Closed-walk bounds for the Γ-matrix Kitaev model on a five-coordinated cubic net, K = (1, 1)

Spins 3/2, each with five anticommuting Hermitian matrices Γ that square to 1, sit on an infinite five-coordinated cubic net. Its 3D cell has six sites (A1 to A6), and A6(0,1,1) is A6 shifted by (0,1,1) cells. Each cell's 15 bonds form two symmetry classes:
class 1, K₁ = 1: A1–A3, A2–A4, A5–A6(0,1,1) (making dimers)
class 2, K₂ = 1: A1–A2, A1–A4(1,1,0), A1–A5(1,0,0), A1–A6(1,1,1), A2–A3, A2–A5, A2–A6, A3–A4(1,1,0), A3–A5(0,0,−1), A3–A6(0,1,0), A4–A5, A4–A6 (making a connected net)
A site uses a different Γ for each of its bonds in H = Σ K ΓᵢΓⱼ. Bound the ground-state energy per site, e, without assuming a flux sector.

Bounds are rounded outwards (lower ones down, upper ones up). Gaps come from the printed bounds.

Kitaev's mapping turns H into free Majorana fermions with conserved bond signs uᵢⱼ = −uⱼᵢ = ±1. For the best signs, e = −⟨|ε|⟩/2, averaged over the eigenvalues ε of Mᵢⱼ = iKuᵢⱼ. Row sums show |ε| ≤ 5. The moments μₙ = ⟨εⁿ⟩ count closed walks, and odd loops cancel against their reverses. Let w₁, w₂ be the mean product of iu around these loops, from −1 (π flux) to 1:
w₁: A2–A5–A4–A6, three squares a cell
w₂: A1–A2–A6–A3(0,−1,0)–A4(1,0,0)–A5(1,0,0), four hexagons a cell
With ΣK² = 5 at A1,
  μ₂ = 5
  μ₄ = 45 + 4w₁
  μ₆ = 479 + 90w₁ + 8w₂
  μ₈ = 5537 + 1600w₁ + 256w₂ + 256v
where −1 ≤ v ≤ 1 averages the 90 further loops a cell that 8 steps can trace.

Cauchy–Schwarz gives e ≥ −√μ₂/2 ≥ −1.1181. An even polynomial that touches t = |ε| from above at 3/2 and 3 uses more:
  8019 + 6075t² − 432t⁴ + 16t⁶ − 13122t = (2t − 3)²(t − 3)²(99 + 36t + 4t²) ≥ 0.
Averaging gives 13122⟨|ε|⟩ ≤ 26618 − 288w₁ + 128w₂, which is at most 27034, at w₁ = −1 and w₂ = 1. So e ≥ −13517/13122 > −1.0302.

For a trial sector, take u = 1 along each bond as listed, but −1 on A1–A6(1,1,1) and A2–A6, repeated in every cell. Then w₁ = −1 and w₂ = 1, and this sector has μ₄ = 41 and μ₆ = 397. Hölder's inequality gives e ≤ −√(μ₂³/μ₄)/2 ≤ −0.8730, and polynomials under |ε| of degree 8, 12 and 32 give −0.9641, −0.9856 and −1.0064. An uncertified band sum is −1.0084.

Any even polynomial above |ε| on [0, 5] bounds e from below once every loop is given its worst flux. A linear program picks one of each degree, and Sturm's theorem checks it. The last two columns describe the uncertified optimum, and like the gap they use the loop relations.
degree | loop types | e ≥ | with loop relations | relative gap to −1.0064 | touches at t | w₁, w₂
2 | 0 | −1.1181 | −1.1181 | 11% | 2.2 | –
4 | 1 | −1.0815 | −1.0815 | 7.5% | 2.0, 5.0 | −1
6 | 2 | −1.0281 | −1.0281 | 2.2% | 1.4, 3.2 | −1, 1
8 | 7 | −1.0281 | −1.0278 | 2.1% | 1.4, 3.2, 5.0 | −1, 1
10 | 38 | −1.0281 | −1.0183 | 1.2% | 1.1, 2.4, 3.3 | −1.00, 1
12 | 287 | −1.0281 | −1.0175 | 1.1% | 1.1, 2.2, 3.3, 5.0 | −1, 1
The 4256 loop relations at degree 12 are among the linear inequalities that follow when two loops' signs fix that of a third.

The best lower bound is the table's entry for degree 12 with loop relations, from a separate polynomial that isn't printed. So −1.0175 ≤ e ≤ −1.0064. At degree 12 with the loop relations, w₁ ≥ −0.34 would force e ≥ −1.0062, so over 67% of those squares have π flux; and w₂ ≤ −0.7 would force e ≥ −1.0063, so over 15% of those hexagons have zero flux. The 0.0111 between the bounds is too wide for this energy argument to fix the sign of w₂.